Which cubic operators a lower bound can do without

Example 1: the nitrate radical, in STO-3G

The nitrate radical (NO₃, SMILES O=[N+]([O-])[O], with its heavy atoms numbered from the left). Its nuclei are fixed at these points, in Å:
O1 0 0 1.219
N 0 0 0
O3 −1.056 0 −0.609
O4 1.056 0 −0.609
We keep 23 electrons in 16 localized ROHF/STO-3G orbitals of the doublet, and freeze 8 core electrons. Filled in Hartree–Fock: 1 = s(O1), 2 = p(O1), 3 = σ(O1–N), 4 = πy(O1–N), 5 = σ(N–O3), 6 = πy(N–O3), 7 = σ(N–O4), 8 = s(O3), 9 = p(O3), 10 = s(O4), 11 = py(O4). Half filled: 12 = p(O4). Empty: 13 = σ*(O1–N), 14 = πy*(O1–N–O3), 15 = σ*(N–O3), 16 = σ*(N–O4).

H is the Hamiltonian in these orbitals, defined by its integrals rounded to doubles, and E₀ is its lowest doublet energy, in this finite basis and not the continuum. Energies are in millihartree, measured from the Hartree–Fock energy, rounded to −274.99342 hartree. Hartree–Fock means the solution that our iterations reach, which need not be the lowest. Bounds are proved, rounding errors included, and other numbers are only computed. The bounds are rounded outwards, and the windows between them come from the printed numbers. A solve can stop short of its optimum, usually by under 0.1 millihartree, so two solves of the same program can differ slightly.

A lower bound L comes from a semidefinite program that writes H − L as a sum of squares, plus terms that vanish at this electron number and spin. The P, Q and G conditions supply the squares O†O in which O is a sum of terms a_p a_q (P), of terms a†_p a†_q (Q), or of terms a†_p a_q and a constant (G). The T2′ condition supplies (C + u)†(C + u) + (C + v)(C + v)†, whose three-body parts cancel. Here C is a sum of cubic terms a†_p a_q a_r, and u and v are sums of single annihilators. We take the state with S_z = S, and use the terms of T2′ that change S_z by ½. The dual program minimizes the energy over one- and two-electron density matrices that give the vanishing terms a zero mean and no allowed square a negative one. No real state need have these relaxed density matrices. A square's mean is a quadratic form in its coefficients, so each condition says that this form's matrix has no negative eigenvalue. To write it, we normal-order the terms with respect to Hartree–Fock, and count distinct products of spin-orbital operators as orthonormal.

An upper bound comes from a trial state, for which we try two or more choices of orbitals and starting point, suggested by a rough solve with T2′, and keep the most promising. Apart from the bound, we compute the state's second-order perturbation correction, from a random sample of its terms if there are too many to sum.

A selected-CI trial state of about 1 million determinants in natural orbitals gives E₀ ≤ −252.9, and second-order perturbation theory would lower its energy by 0.01. P, Q and G give E₀ ≥ −325.7, so the window between the bounds is 72.8 wide.

The whole T2′ matrix has rows for 16³ = 4096 index triples pqr. It gives E₀ ≥ −260.2, a window of 7.3. We now shrink it. Each round tries removing each of several sets of triples, solves again, and keeps the removal that loses least per triple. We stop after 11 rounds, or sooner if we have lost 40% of the whole matrix's gain or have fewer than four candidates.

We sort the orbitals into classes: c = 2, 9, 11, 12, 14 (most correlated, with an occupation in the trial state more than 0.1 from Hartree–Fock's); f = 1, 3–8, 10 (other filled); e = 13, 15, 16 (other empty). A pattern such as e†ce stands for the terms a†_p a_q a_r with p in e, one of q and r in c and the other in e.

Two measures of a set come from the present certificate, before any new solve. Its weight is its share of the squared coefficients of all the cubic terms. Its deletion cost is the mean that the squares would have at the relaxed density matrices, where they now vanish, if we just deleted those terms.

We consider the patterns with a class for every index. A round's candidates are those that hold between 5% and 60% of the remaining triples, counting as one any that would remove the same triples. We measure them all, or a random 50 if there are more. If there are more than eight, we try the five with the lowest ratio of deletion cost to (triples removed)^1.5, and three others at random.

Round 1, with 4096 triples.
set | triples | weight | deletion cost
c†cf | 400 | 8.5% | 50.5
c†ff | 320 | 1.5% | 19.8
c†fe | 240 | 6.0% | 9.4
f†cf | 640 | 18% | 16.2
f†ce | 240 | 2.3% | 33.5
f†ff | 512 | 13% | 8.3
f†fe | 384 | 18% | 12.6
e†cf | 240 | 0.4% | 11.4
Losses (here and below, from the unrounded bounds), smallest first: c†fe 1.8, f†ff 2.6, f†fe 3.4, c†ff 3.6, f†cf 5.0, e†cf 5.3, f†ce 5.7, c†cf 8.7.
We remove f†ff, which leaves E₀ ≥ −262.7, a window of 9.8.

Round 2, with 3584 triples. We try 8 of the 9 candidates.
set | triples | weight | deletion cost
c†cf | 400 | 5.7% | 32.2
c†ff | 320 | 1.2% | 8.0
c†fe | 240 | 5.9% | 12.4
f†cc | 200 | 3.5% | 14.5
f†cf | 640 | 20% | 18.3
f†fe | 384 | 29% | 19.9
e†cf | 240 | 0.3% | 9.8
e†ff | 192 | 0.3% | 11.6
Losses, smallest first: c†fe 2.0, c†ff 2.9, e†ff 4.1, e†cf 4.7, f†cc 5.1, f†cf 6.3, f†fe 7.4, c†cf 8.6.
We remove c†fe, which leaves E₀ ≥ −264.8, a window of 11.9.

Round 3, with 3344 triples.
set | triples | weight | deletion cost
c†cf | 400 | 6.5% | 38.1
c†ff | 320 | 1.1% | 7.7
f†cc | 200 | 5.6% | 19.5
f†cf | 640 | 31% | 24.9
f†ce | 240 | 3.1% | 20.6
f†fe | 384 | 20% | 11.2
e†cf | 240 | 0.4% | 11.0
e†ff | 192 | 0.4% | 12.1
Losses, smallest first: c†ff 3.4, e†ff 4.7, e†cf 5.5, f†cc 6.2, f†fe 6.6, f†cf 8.8, f†ce 8.8, c†cf 9.9.
We remove c†ff, which leaves E₀ ≥ −268.2, a window of 15.3.

Round 4, with 3024 triples.
set | triples | weight | deletion cost
c†cf | 400 | 5.2% | 32.8
f†cc | 200 | 5.8% | 21.4
f†cf | 640 | 29% | 27.9
f†ce | 240 | 3.6% | 23.0
f†fe | 384 | 24% | 16.7
e†cf | 240 | 0.4% | 10.0
e†ff | 192 | 0.2% | 7.6
Losses, smallest first: e†ff 3.7, e†cf 4.7, f†cc 7.4, f†fe 9.0, c†cf 9.2, f†cf 10.5, f†ce 11.4.
We remove f†cf, which leaves E₀ ≥ −278.7, a window of 25.8.

Round 5, with 2384 triples. We try 8 of the 9 candidates.
set | triples | weight | deletion cost
c†cf | 400 | 6.2% | 15.5
c†ce | 150 | 11% | 18.3
f†cc | 200 | 3.7% | 8.4
f†ce | 240 | 4.6% | 19.1
f†fe | 384 | 54% | 22.0
e†cf | 240 | 0.3% | 4.3
e†ff | 192 | 0.4% | 8.2
e†fe | 144 | 2.5% | 1.7
Losses, smallest first: e†fe 1.0, e†cf 3.8, e†ff 4.2, f†cc 5.7, c†ce 7.2, c†cf 8.4, f†ce 10.5, f†fe 10.5.
We remove e†fe, which leaves E₀ ≥ −279.7, a window of 26.8.

Round 6, with 2240 triples.
set | triples | weight | deletion cost
c†cc | 125 | 11% | 25.5
c†cf | 400 | 6.7% | 15.2
c†ce | 150 | 11% | 17.9
f†cc | 200 | 3.8% | 8.2
f†ce | 240 | 5.1% | 19.0
f†fe | 384 | 53% | 21.5
e†cf | 240 | 0.3% | 4.3
e†ff | 192 | 0.4% | 7.6
Losses, smallest first: e†cf 4.0, e†ff 4.4, f†cc 5.6, c†cc 6.5, c†cf 8.5, c†ce 8.5, f†ce 12.0, f†fe 13.1.
We remove e†cf, which leaves E₀ ≥ −283.7, a window of 30.8.

Round 7, with 2000 triples.
set | triples | weight | deletion cost
c†cc | 125 | 8.3% | 19.2
c†cf | 400 | 7.1% | 13.1
c†ce | 150 | 13% | 17.7
f†cc | 200 | 3.9% | 8.2
f†ce | 240 | 5.6% | 18.7
f†fe | 384 | 53% | 22.3
e†ff | 192 | 0.3% | 5.5
Losses, smallest first: e†ff 3.5, c†cc 5.7, f†cc 6.1, c†cf 7.7, c†ce 9.5, f†ce 13.2, f†fe 13.5.
We remove e†ff, which leaves E₀ ≥ −287.3, a window of 34.4.

Of the 65.5 that the whole matrix gains over P, Q and G, 82% of the triples keep 93% and 44% of the triples keep 59%.

Example 2: BeS at 2.05 Å (triplet), in cc-pVDZ

The definitions and methods carry over from above, with every symbol now referring to this example.

BeS, with its nuclei 2.05 Å apart along z. We keep 8 electrons in 26 localized ROHF/cc-pVDZ orbitals of the triplet, and freeze 12 core electrons. Filled in Hartree–Fock: 1 = σ(Be–S), 2 = sp(S), 3 = px(S). Half filled: 4 = sp(Be), 5 = py(S). Empty: 6 = px(Be), 7 = py(Be), 8 = σ*(Be–S). Outer (empty, and beyond the valence shells): 9–17 = s, px, py, pz, dxy, dyz, dz², dxz, dx²−y² on Be; 18–26 = s, px, py, pz, dxy, dyz, dz², dxz, dx²−y² on S.

H is the Hamiltonian in these orbitals, defined by its integrals rounded to doubles, and E₀ is its lowest triplet energy, in this finite basis and not the continuum. Energies are in millihartree, measured from the Hartree–Fock energy, rounded to −412.14087 hartree.

A selected-CI trial state of about 1 million determinants in natural orbitals gives E₀ ≤ −150.6, and second-order perturbation theory would lower its energy by 0.06. P, Q and G give E₀ ≥ −200.8, so the window between the bounds is 50.2 wide.

The whole T2′ matrix has rows for 26³ = 17576 index triples pqr. It gives E₀ ≥ −153.4, a window of 2.8. We now shrink it.

We sort the orbitals into classes: d = 13–17, 22–26 (outer d or f); f = 1–3 (filled); h = 4, 5 (half filled); e = 6–8 (empty valence); o = 9–12, 18–21 (other outer). A pattern such as o†do stands for the terms a†_p a_q a_r with p in o, one of q and r in d and the other in o, and ∗ is any orbital.

We consider the patterns with at most one ∗.

Round 1, with 17576 triples. We try 8 of the 24 candidates.
set | triples | weight | deletion cost
d†do | 1600 | 2.8% | 0.31
d†d∗ | 4200 | 28% | 4.8
d†o∗ | 3520 | 11% | 2.5
e†o∗ | 1056 | 3.0% | 1.5
o†do | 1280 | 4.5% | 0.43
o†d∗ | 3360 | 12% | 1.8
o†e∗ | 1176 | 8.2% | 1.4
∗†oo | 1664 | 2.7% | 3.4
Losses (here and below, from the unrounded bounds), smallest first: d†do 0.10, o†do 0.20, e†o∗ 0.25, d†o∗ 0.39, ∗†oo 0.43, o†e∗ 0.48, o†d∗ 0.49, d†d∗ 2.7.
We remove d†do, which leaves E₀ ≥ −153.5, a window of 2.9.

Round 2, with 15976 triples. We try 8 of the 27 candidates.
set | triples | weight | deletion cost
d†dd | 1000 | 5.4% | 0.91
d†o∗ | 1920 | 7.7% | 2.1
f†o∗ | 1056 | 0.7% | 9.0
o†dd | 800 | 1.3% | 0.24
o†do | 1280 | 4.5% | 0.41
o†d∗ | 3360 | 12% | 1.9
o†o∗ | 2816 | 21% | 2.6
∗†de | 1560 | 9.2% | 7.3
Losses, smallest first: o†dd 0.05, o†do 0.20, d†dd 0.32, d†o∗ 0.33, o†d∗ 0.54, o†o∗ 1.2, f†o∗ 1.3, ∗†de 1.6.
We remove o†dd, which leaves E₀ ≥ −153.5, a window of 2.9.

Round 3, with 15176 triples. We try 8 of the 26 candidates.
set | triples | weight | deletion cost
d†dd | 1000 | 5.3% | 0.89
d†e∗ | 1470 | 13% | 2.2
d†o∗ | 1920 | 7.8% | 2.0
f†d∗ | 1260 | 2.3% | 20.8
o†do | 1280 | 4.5% | 0.40
o†d∗ | 2560 | 11% | 1.6
o†o∗ | 2816 | 22% | 2.6
∗†df | 1560 | 17% | 11.6
Losses, smallest first: o†do 0.18, d†dd 0.37, d†o∗ 0.41, o†d∗ 0.49, d†e∗ 0.95, o†o∗ 1.2, f†d∗ 5.1, ∗†df 5.9.
We remove o†do, which leaves E₀ ≥ −153.7, a window of 3.1.

Round 4, with 13896 triples. We try 8 of the 26 candidates.
set | triples | weight | deletion cost
d†dd | 1000 | 3.2% | 0.51
d†d∗ | 2600 | 27% | 4.0
d†o∗ | 1920 | 7.8% | 1.8
h†d∗ | 840 | 1.7% | 6.6
h†o∗ | 704 | 0.8% | 2.8
o†d∗ | 1280 | 5.5% | 0.72
∗†dh | 1040 | 12% | 6.1
∗†oo | 1664 | 2.6% | 2.2
Losses, smallest first: o†d∗ 0.33, d†dd 0.39, ∗†oo 0.44, d†o∗ 0.47, h†o∗ 0.67, h†d∗ 2.6, d†d∗ 2.7, ∗†dh 3.8.
We remove d†o∗, which leaves E₀ ≥ −154.2, a window of 3.6.

Round 5, with 11976 triples. We try 8 of the 26 candidates.
set | triples | weight | deletion cost
d†dd | 1000 | 3.4% | 0.46
d†d∗ | 2600 | 29% | 3.8
e†o∗ | 1056 | 2.6% | 0.93
o†d∗ | 1280 | 7.0% | 0.86
o†e∗ | 1176 | 10% | 1.4
∗†dd | 1800 | 3.8% | 6.2
∗†de | 1560 | 9.1% | 5.0
∗†do | 1280 | 0.4% | 2.3
Losses, smallest first: e†o∗ 0.37, d†dd 0.39, o†d∗ 0.54, o†e∗ 0.57, ∗†do 1.1, ∗†de 1.7, ∗†dd 2.2, d†d∗ 2.9.
We remove e†o∗, which leaves E₀ ≥ −154.5, a window of 3.9.

Round 6, with 10920 triples. We try 8 of the 25 candidates.
set | triples | weight | deletion cost
d†dd | 1000 | 3.2% | 0.46
d†de | 600 | 6.2% | 0.77
d†d∗ | 2600 | 29% | 3.9
f†o∗ | 1056 | 0.4% | 5.7
o†d∗ | 1280 | 7.6% | 0.90
o†f∗ | 1176 | 15% | 18.5
o†e∗ | 1176 | 11% | 1.6
o†o∗ | 1536 | 24% | 2.7
Losses, smallest first: d†de 0.20, d†dd 0.37, o†d∗ 0.63, o†e∗ 0.85, o†o∗ 1.7, f†o∗ 2.4, d†d∗ 2.9, o†f∗ 6.8.
We remove d†de, which leaves E₀ ≥ −154.7, a window of 4.1.

Round 7, with 10320 triples. We try 8 of the 23 candidates.
set | triples | weight | deletion cost
d†dd | 1000 | 3.3% | 0.44
d†d∗ | 2000 | 26% | 3.4
d†h∗ | 680 | 14% | 19.6
h†o∗ | 704 | 0.5% | 1.9
o†d∗ | 1280 | 8.5% | 0.91
o†e∗ | 1176 | 11% | 1.5
o†o∗ | 1536 | 26% | 2.6
∗†df | 1560 | 21% | 8.5
Losses, smallest first: d†dd 0.39, o†d∗ 0.73, o†e∗ 0.92, h†o∗ 1.1, o†o∗ 1.7, d†d∗ 2.7, ∗†df 6.7, d†h∗ 9.1.
We remove d†dd, which leaves E₀ ≥ −155.1, a window of 4.5.

Round 8, with 9320 triples. We try 8 of the 27 candidates.
set | triples | weight | deletion cost
d†f∗ | 990 | 20% | 36.1
o†de | 480 | 2.5% | 0.15
o†d∗ | 1280 | 8.9% | 0.90
o†e∗ | 1176 | 11% | 1.4
o†oo | 512 | 0.8% | 0.04
o†o∗ | 1536 | 24% | 2.5
∗†de | 960 | 3.1% | 3.7
∗†do | 800 | 0.1% | 2.0
Losses, smallest first: o†oo 0.04, o†de 0.23, o†d∗ 0.70, o†e∗ 0.90, ∗†do 1.2, ∗†de 1.6, o†o∗ 1.7, d†f∗ 14.9.
We remove o†oo, which leaves E₀ ≥ −155.2, a window of 4.6.

Round 9, with 8808 triples. We try 8 of the 27 candidates.
set | triples | weight | deletion cost
h†o∗ | 704 | 0.5% | 1.8
e†d∗ | 780 | 4.3% | 1.4
o†df | 480 | 4.4% | 0.52
o†de | 480 | 2.5% | 0.15
o†d∗ | 1280 | 9.0% | 0.90
o†e∗ | 1176 | 11% | 1.4
o†o∗ | 1024 | 24% | 2.4
∗†df | 1560 | 25% | 8.4
Losses, smallest first: o†de 0.23, o†df 0.42, o†d∗ 0.74, e†d∗ 0.77, o†e∗ 0.95, h†o∗ 1.1, o†o∗ 1.6, ∗†df 7.6.
We remove o†de, which leaves E₀ ≥ −155.4, a window of 4.8.

Round 10, with 8328 triples. We try 8 of the 26 candidates.
set | triples | weight | deletion cost
f†e∗ | 441 | 1.0% | 8.6
e†d∗ | 780 | 4.4% | 1.4
o†df | 480 | 4.6% | 0.53
o†d∗ | 800 | 6.7% | 0.74
o†e∗ | 696 | 8.6% | 1.2
o†o∗ | 1024 | 24% | 2.4
∗†do | 800 | 0.1% | 2.0
∗†eo | 624 | 4.4% | 2.1
Losses, smallest first: o†df 0.40, o†d∗ 0.49, o†e∗ 0.71, e†d∗ 0.83, ∗†eo 1.0, ∗†do 1.2, o†o∗ 1.6, f†e∗ 3.0.
We remove o†d∗, which leaves E₀ ≥ −155.9, a window of 5.3.

Round 11, with 7528 triples. We try 8 of the 29 candidates.
set | triples | weight | deletion cost
d†h∗ | 680 | 15% | 19.0
e†d∗ | 780 | 4.7% | 1.3
o†h∗ | 480 | 10% | 8.1
o†eo | 384 | 4.8% | 0.20
o†e∗ | 696 | 9.0% | 1.2
o†o∗ | 1024 | 25% | 2.1
∗†do | 800 | 0.1% | 1.9
∗†fo | 624 | 12% | 2.0
Losses, smallest first: o†eo 0.20, e†d∗ 0.87, o†e∗ 0.92, ∗†do 1.4, o†o∗ 1.7, ∗†fo 2.0, o†h∗ 5.0, d†h∗ 11.1.
We remove o†eo, which leaves E₀ ≥ −156.1, a window of 5.5.

Of the 47.4 that the whole matrix gains over P, Q and G, 59% of the triples keep 97% and 41% of the triples keep 94%.

Example 3: CoB⁺ at 3.95 Å (quartet), in def2-SVP

The definitions and methods carry over from above, with every symbol now referring to this example.

CoB⁺, with its nuclei 3.95 Å apart along z. We keep 11 electrons in 35 localized ROHF/def2-SVP orbitals of the quartet, and freeze 20 core electrons. Filled in Hartree–Fock: 1 = dx²−y²(Co), 2 = dyz(Co), 3 = dxz(Co), 4 = s(B). Half filled: 5 = dxy(Co), 6 = dz²(Co), 7 = pz(B). Empty: 8 = s(Co), 9 = px(B), 10 = py(B). Outer (empty, and beyond the valence shells): 11–26 = s, px, py, pz, dxy, dyz, dz², dxz, dx²−y², f−3, f−2, f−1, f+0, f+1, f+2, f+3 on Co; 27–35 = s, px, py, pz, dxy, dyz, dz², dxz, dx²−y² on B.

H is the Hamiltonian in these orbitals, defined by its integrals rounded to doubles, and E₀ is its lowest quartet energy, in this finite basis and not the continuum. Energies are in millihartree, measured from the Hartree–Fock energy, rounded to −1405.41588 hartree.

A selected-CI trial state of about 2 million determinants in localized orbitals gives E₀ ≤ −234.7, and second-order perturbation theory would lower its energy by 0.08. P, Q and G give E₀ ≥ −359.1, so the window between the bounds is 124.4 wide.

The whole T2′ matrix has rows for 35³ = 42875 index triples pqr. It gives E₀ ≥ −277.9, a window of 43.2. We now shrink it.

The sets are built from these groups of orbitals. A group's change in occupation is the sum of |occupation − Hartree–Fock occupation| over its orbitals.
group | orbitals | change in occupation in the trial state
filled(Co) | 1–3 | 0.062
s(B) | 4 | 0.126
half-filled(Co) | 5, 6 | 0.015
pz(B) | 7 | 0.016
s(Co) | 8 | 0.011
empty(B) | 9, 10 | 0.105
outer(heavy atoms) | 11–35 | 0.103

We consider the sets of triples with at least k indices in a union of up to k groups, for k = 1, 2 or 3.

Round 1, with 42875 triples. We try 8 of the 28 candidates.
set | triples | weight | deletion cost
(a) at least one index in s(Co) | 3571 | 5.9% | 59.9
(b) all three indices in outer(heavy atoms) | 15625 | 13% | 7.8
(c) all three indices in half-filled(Co) ∪ outer(heavy atoms) | 19683 | 22% | 49.8
(d) all three indices in s(Co) ∪ outer(heavy atoms) | 17576 | 17% | 27.2
(e) all three indices in s(B) ∪ half-filled(Co) ∪ outer(heavy atoms) | 21952 | 31% | 99.8
(f) all three indices in s(B) ∪ empty(B) ∪ outer(heavy atoms) | 21952 | 50% | 54.0
(g) all three indices in half-filled(Co) ∪ empty(B) ∪ outer(heavy atoms) | 24389 | 48% | 70.4
(h) all three indices in pz(B) ∪ s(Co) ∪ outer(heavy atoms) | 19683 | 29% | 94.1
Losses (here and below, from the unrounded bounds), smallest first: (b) 1.3, (d) 3.5, (h) 6.0, (f) 10.5, (a) 17.5, (c) 23.7, (g) 26.2, (e) 27.4.
We remove (b), which leaves E₀ ≥ −279.2, a window of 44.5.

Round 2, with 27250 triples. We try 8 of the 33 candidates.
set | triples | weight | deletion cost
(a) at least one index in pz(B) | 3571 | 18% | 92.1
(b) at least two indices in filled(Co) ∪ s(B) | 1552 | 6.9% | 224
(c) at least two indices in filled(Co) ∪ pz(B) | 1552 | 6.3% | 185
(d) all three indices in empty(B) ∪ outer(heavy atoms) | 4058 | 24% | 20.0
(e) all three indices in s(B) ∪ empty(B) ∪ outer(heavy atoms) | 6327 | 36% | 34.2
(f) all three indices in half-filled(Co) ∪ s(Co) ∪ outer(heavy atoms) | 6327 | 17% | 44.1
(g) all three indices in half-filled(Co) ∪ empty(B) ∪ outer(heavy atoms) | 8764 | 37% | 45.2
(h) all three indices in s(Co) ∪ empty(B) ∪ outer(heavy atoms) | 6327 | 30% | 37.0
Losses, smallest first: (d) 2.1, (h) 4.5, (e) 9.1, (a) 13.2, (g) 24.9, (f) 27.9, (b) 47.9, (c) 49.9.
We remove (d), which leaves E₀ ≥ −281.3, a window of 46.6.

Round 3, with 23192 triples. We try 8 of the 32 candidates.
set | triples | weight | deletion cost
(a) all three indices in s(B) ∪ outer(heavy atoms) | 1951 | 12% | 8.7
(b) all three indices in half-filled(Co) ∪ outer(heavy atoms) | 4058 | 19% | 27.1
(c) all three indices in pz(B) ∪ outer(heavy atoms) | 1951 | 7.5% | 18.8
(d) all three indices in filled(Co) ∪ half-filled(Co) ∪ outer(heavy atoms) | 11375 | 58% | 135
(e) all three indices in s(B) ∪ half-filled(Co) ∪ outer(heavy atoms) | 6327 | 32% | 47.9
(f) all three indices in s(B) ∪ pz(B) ∪ outer(heavy atoms) | 4058 | 21% | 51.1
(g) all three indices in half-filled(Co) ∪ s(Co) ∪ outer(heavy atoms) | 6327 | 26% | 47.3
(h) all three indices in half-filled(Co) ∪ empty(B) ∪ outer(heavy atoms) | 4706 | 20% | 27.5
Losses, smallest first: (c) 0.87, (a) 3.1, (f) 8.4, (b) 22.5, (h) 22.8, (e) 26.9, (g) 27.8, (d) 65.9.
We remove (c), which leaves E₀ ≥ −282.2, a window of 47.5.

Round 4, with 21241 triples. We try 8 of the 30 candidates.
set | triples | weight | deletion cost
(a) at least two indices in filled(Co) ∪ empty(B) | 2067 | 11% | 370
(b) all three indices in filled(Co) ∪ outer(heavy atoms) | 6327 | 38% | 118
(c) all three indices in s(B) ∪ outer(heavy atoms) | 1951 | 13% | 8.3
(d) at least two indices in half-filled(Co) ∪ empty(B) | 1244 | 8.5% | 91.3
(e) all three indices in half-filled(Co) ∪ outer(heavy atoms) | 4058 | 22% | 29.3
(f) all three indices in s(B) ∪ half-filled(Co) ∪ outer(heavy atoms) | 6327 | 35% | 52.1
(g) all three indices in half-filled(Co) ∪ s(Co) ∪ outer(heavy atoms) | 6327 | 29% | 52.3
(h) all three indices in half-filled(Co) ∪ empty(B) ∪ outer(heavy atoms) | 4706 | 23% | 29.9
Losses, smallest first: (c) 4.2, (e) 22.5, (h) 22.8, (g) 27.7, (f) 28.3, (d) 33.5, (b) 41.0, (a) 51.2.
We remove (c), which leaves E₀ ≥ −286.4, a window of 51.7.

Round 5, with 19290 triples. We try 8 of the 28 candidates.
set | triples | weight | deletion cost
(a) at least one index in half-filled(Co) | 6938 | 36% | 118
(b) at least two indices in outer(heavy atoms) | 11250 | 75% | 19.2
(c) at least two indices in filled(Co) ∪ s(Co) | 1552 | 8.1% | 225
(d) all three indices in half-filled(Co) ∪ outer(heavy atoms) | 4058 | 26% | 30.6
(e) all three indices in filled(Co) ∪ half-filled(Co) ∪ outer(heavy atoms) | 11375 | 77% | 142
(f) all three indices in half-filled(Co) ∪ s(Co) ∪ outer(heavy atoms) | 6327 | 37% | 55.1
(g) all three indices in half-filled(Co) ∪ empty(B) ∪ outer(heavy atoms) | 4706 | 27% | 30.7
(h) all three indices in s(Co) ∪ empty(B) ∪ outer(heavy atoms) | 2269 | 10% | 25.1
Losses, smallest first: (h) 2.5, (b) 8.9, (d) 22.9, (g) 23.1, (f) 28.0, (c) 49.0, (a) 63.8, (e) 65.7.
We remove (b), which leaves E₀ ≥ −295.3, a window of 60.6.

Round 6, with 8040 triples. We try 8 of the 36 candidates.
set | triples | weight | deletion cost
(a) at least one index in pz(B) | 1620 | 22% | 17.4
(b) at least one index in s(Co) | 1696 | 12% | 17.9
(c) at least one index in empty(B) | 2880 | 25% | 17.6
(d) at least two indices in s(B) ∪ outer(heavy atoms) | 1377 | 7.9% | 4.2
(e) at least two indices in half-filled(Co) ∪ s(Co) | 891 | 22% | 35.0
(f) at least two indices in half-filled(Co) ∪ outer(heavy atoms) | 2804 | 34% | 76.7
(g) at least two indices in empty(B) ∪ outer(heavy atoms) | 2496 | 23% | 16.3
(h) all three indices in filled(Co) ∪ s(Co) ∪ outer(heavy atoms) | 1264 | 21% | 67.8
Losses, smallest first: (d) 2.6, (g) 4.4, (c) 5.1, (a) 7.9, (b) 21.1, (e) 39.0, (h) 41.4, (f) 47.4.
We remove (g), which leaves E₀ ≥ −299.7, a window of 65.0.

Round 7, with 5544 triples. We try 8 of the 34 candidates.
set | triples | weight | deletion cost
(a) at least one index in s(B) | 1308 | 17% | 2.8
(b) at least one index in pz(B) | 1308 | 16% | 6.8
(c) at least one index in empty(B) | 384 | 1.9% | 1.0
(d) at least two indices in filled(Co) ∪ empty(B) | 1071 | 36% | 74.0
(e) at least two indices in s(B) ∪ outer(heavy atoms) | 1077 | 15% | 2.5
(f) all three indices in half-filled(Co) ∪ outer(heavy atoms) | 308 | 8.4% | 14.2
(g) at least two indices in pz(B) ∪ outer(heavy atoms) | 1077 | 3.1% | 6.1
(h) at least two indices in s(Co) ∪ outer(heavy atoms) | 1153 | 7.9% | 11.5
Losses, smallest first: (c) 0.58, (e) 1.3, (g) 2.1, (a) 2.2, (b) 4.0, (h) 11.3, (f) 20.5, (d) 51.5.
We remove (e), which leaves E₀ ≥ −301.1, a window of 66.4.

Round 8, with 4467 triples. We try 8 of the 33 candidates.
set | triples | weight | deletion cost
(a) at least one index in s(B) | 231 | 1.1% | 0.72
(b) at least one index in pz(B) | 1155 | 3.1% | 3.5
(c) at least one index in s(Co) | 1231 | 10% | 11.8
(d) at least one index in empty(B) | 378 | 0.3% | 0.28
(e) at least two indices in s(B) ∪ half-filled(Co) | 488 | 27% | 27.0
(f) at least two indices in half-filled(Co) ∪ empty(B) | 548 | 27% | 26.9
(g) at least two indices in pz(B) ∪ outer(heavy atoms) | 927 | 1.8% | 2.4
(h) all three indices in filled(Co) ∪ empty(B) ∪ outer(heavy atoms) | 756 | 27% | 60.1
Losses, smallest first: (d) 0.66, (a) 0.85, (g) 1.6, (b) 3.0, (c) 18.0, (f) 32.9, (e) 33.0, (h) 37.6.
We remove (g), which leaves E₀ ≥ −302.6, a window of 67.9.

Round 9, with 3540 triples. We try 8 of the 33 candidates.
set | triples | weight | deletion cost
(a) at least one index in s(B) | 228 | 0.4% | 0.43
(b) at least one index in pz(B) | 228 | 1.1% | 1.5
(c) at least one index in s(Co) | 1078 | 8.9% | 9.2
(d) at least one index in empty(B) | 372 | 0.1% | 0.25
(e) at least two indices in filled(Co) ∪ empty(B) | 1071 | 45% | 75.7
(f) at least two indices in s(Co) ∪ outer(heavy atoms) | 853 | 6.4% | 7.6
(g) all three indices in filled(Co) ∪ half-filled(Co) ∪ pz(B) | 200 | 49% | 14.2
(h) all three indices in s(B) ∪ half-filled(Co) ∪ outer(heavy atoms) | 320 | 10% | 15.1
Losses, smallest first: (d) 0.63, (a) 0.67, (b) 1.4, (f) 11.4, (c) 18.3, (h) 20.0, (g) 27.7, (e) 50.3.
We remove (d), which leaves E₀ ≥ −303.3, a window of 68.6.

Round 10, with 3168 triples. We try 8 of the 23 candidates.
set | triples | weight | deletion cost
(a) at least two indices in half-filled(Co) | 380 | 28% | 27.0
(b) at least one index in half-filled(Co) | 1784 | 66% | 76.3
(c) at least one index in s(Co) | 988 | 8.6% | 8.8
(d) at least two indices in half-filled(Co) ∪ pz(B) | 440 | 28% | 27.2
(e) at least two indices in half-filled(Co) ∪ outer(heavy atoms) | 1580 | 50% | 78.3
(f) at least two indices in s(Co) ∪ outer(heavy atoms) | 847 | 6.3% | 7.5
(g) all three indices in filled(Co) ∪ pz(B) ∪ outer(heavy atoms) | 729 | 28% | 60.4
(h) all three indices in half-filled(Co) ∪ s(Co) ∪ outer(heavy atoms) | 702 | 14% | 19.3
Losses, smallest first: (f) 11.0, (c) 17.8, (h) 23.5, (a) 32.5, (d) 32.8, (g) 36.7, (e) 46.0, (b) 55.6.
We remove (f), which leaves E₀ ≥ −314.3, a window of 79.6.

Of the 81.2 that the whole matrix gains over P, Q and G, 64% of the triples keep 98%, 45% of the triples keep 90% and 5.4% of the triples keep 55%.